A strict-correlation bound on the ground state of three electrons hopping on 7 sites of a face-centred cubic lattice

A finite lattice model has three spin-polarized electrons, at most one per site. With coordinates in units of 1/√2, the sites are A (2,2,0), B (2,1,1), C (1,2,1), D (3,2,1), E (0,0,2), F (1,1,2), G (0,2,2). The Coulomb pair energy 120/r is rounded to w = 120, 85, 69, 60, 54, 49, 45 at squared distances r² = 1, 2, 3, 4, 5, 6, 7. With n_i counting the particles on site i, the Hamiltonian is Ĥ = T + W, where W is the total repulsion and T hops with amplitude −t = −10 along the bonds AB, AC, AD, BC, BD, BF, CF, CG, EF, FG. E₀ is its lowest eigenvalue.

Bounds are rounded outwards (lower ones down, upper ones up). Gaps come from the printed numbers.

The pair energies are
    B   C   D  E   F   G
A 120 120 120 49  69  60
B     120 120 69 120  69
C          85 69 120 120
D             45  69  54
E                120  85
F                    120

Upper bounds. Without hopping, the best configuration (list of occupied sites) is DEG, with repulsion 45 + 54 + 85 = 184, so E₀ ≤ 184. A trial vector from diagonalizing 35 states gives E₀ ≤ 164.14, with ⟨n⟩ = A 0.25, B 0.08, C 0.19, D 0.70, E 0.98, F 0.07, G 0.74 (rounding makes them total 3.01). Gaps are relative to the 19.86 that hopping gains.

Lower bounds. For any potential u, Ĥ = (T + Σ u_i n_i) + (W − Σ u_i n_i). The first part describes free fermions, and is at least the sum of its lowest filled levels, which are rounded down here. The second is classical, and is at least its minimum over the 35 configurations.
1. Take u = 0. The filled levels sum to −32.38 − 13.92 − 3.17 = −49.47. The classical minimum is 184, at DEG. So E₀ ≥ 134.53 (gap 149%).
2. Take the mean field of the trial occupations, Σ_{j≠i} w_ij ⟨n_j⟩, rounded and shifted: u = (80, 130, 130, 11, 0, 170, 39). The filled levels sum to −0.61 + 8.45 + 36.93 = 44.77. The classical minimum is 309 − 380 = −71, at ABF (tied with ACF). So E₀ ≥ −26.23 (gap 959%).
3. Maximize over u, which is Kohn–Sham theory with the strictly correlated functional, and round: u = (19, 48, 26, 9, 0, 55, 11). The filled levels sum to −6.63 − 1.51 + 4.79 = −3.35. The classical minimum is 238 − 74 = 164, at AEF (tied with AEG, AFG, BEG, CDE and DEG). So E₀ ≥ 160.65 (gap 18%).

Before u is rounded, mixtures of the free ground states and of the classical minima share one density, A 0.31, B 0.10, C 0.27, D 0.60, E 0.97, F 0.09, G 0.67 (uncertified; rounding makes them total 3.01). The determinant of the filled levels is itself a trial state, with energy at most 167.6. The gap of 3.49 has two sources: the trial vector lies 1.58 above step 3's sum of levels and 1.91 above its classical minimum. Eight of the vector's likeliest configurations are
configuration | repulsion W | Σu | W − Σu above its minimum | probability
DEG | 45 + 54 + 85 = 184 | 20 | 0 | 0.472
AEG | 49 + 60 + 85 = 194 | 30 | 0 | 0.195
CDE | 85 + 69 + 45 = 199 | 35 | 0 | 0.151
BEG | 69 + 69 + 85 = 223 | 59 | 0 | 0.054
DEF | 45 + 69 + 120 = 234 | 64 | 6 | 0.037
ACE | 120 + 49 + 69 = 238 | 45 | 29 | 0.021
AEF | 49 + 69 + 120 = 238 | 74 | 0 | 0.013
DFG | 69 + 54 + 120 = 243 | 75 | 4 | 0.012

Changing the hopping, with u optimized anew and each gap relative to that hopping's gain:
t | E₀ ≥, with u = 0 | E₀ ≥, best u | E₀ ≤ | gap
2 | 174.1 | 182.9982 | 183.0477 | 5.2%
8 | 144.4 | 168.06 | 170.48 | 18%
10 | 134.5 | 160.65 | 164.14 | 18%
20 | 85.0 | 118.03 | 125.28 | 12%
80 | −211.7 | −170.33 | −156.52 | 4.1%
200 | −805.1 | −760.05 | −744.96 | 1.6%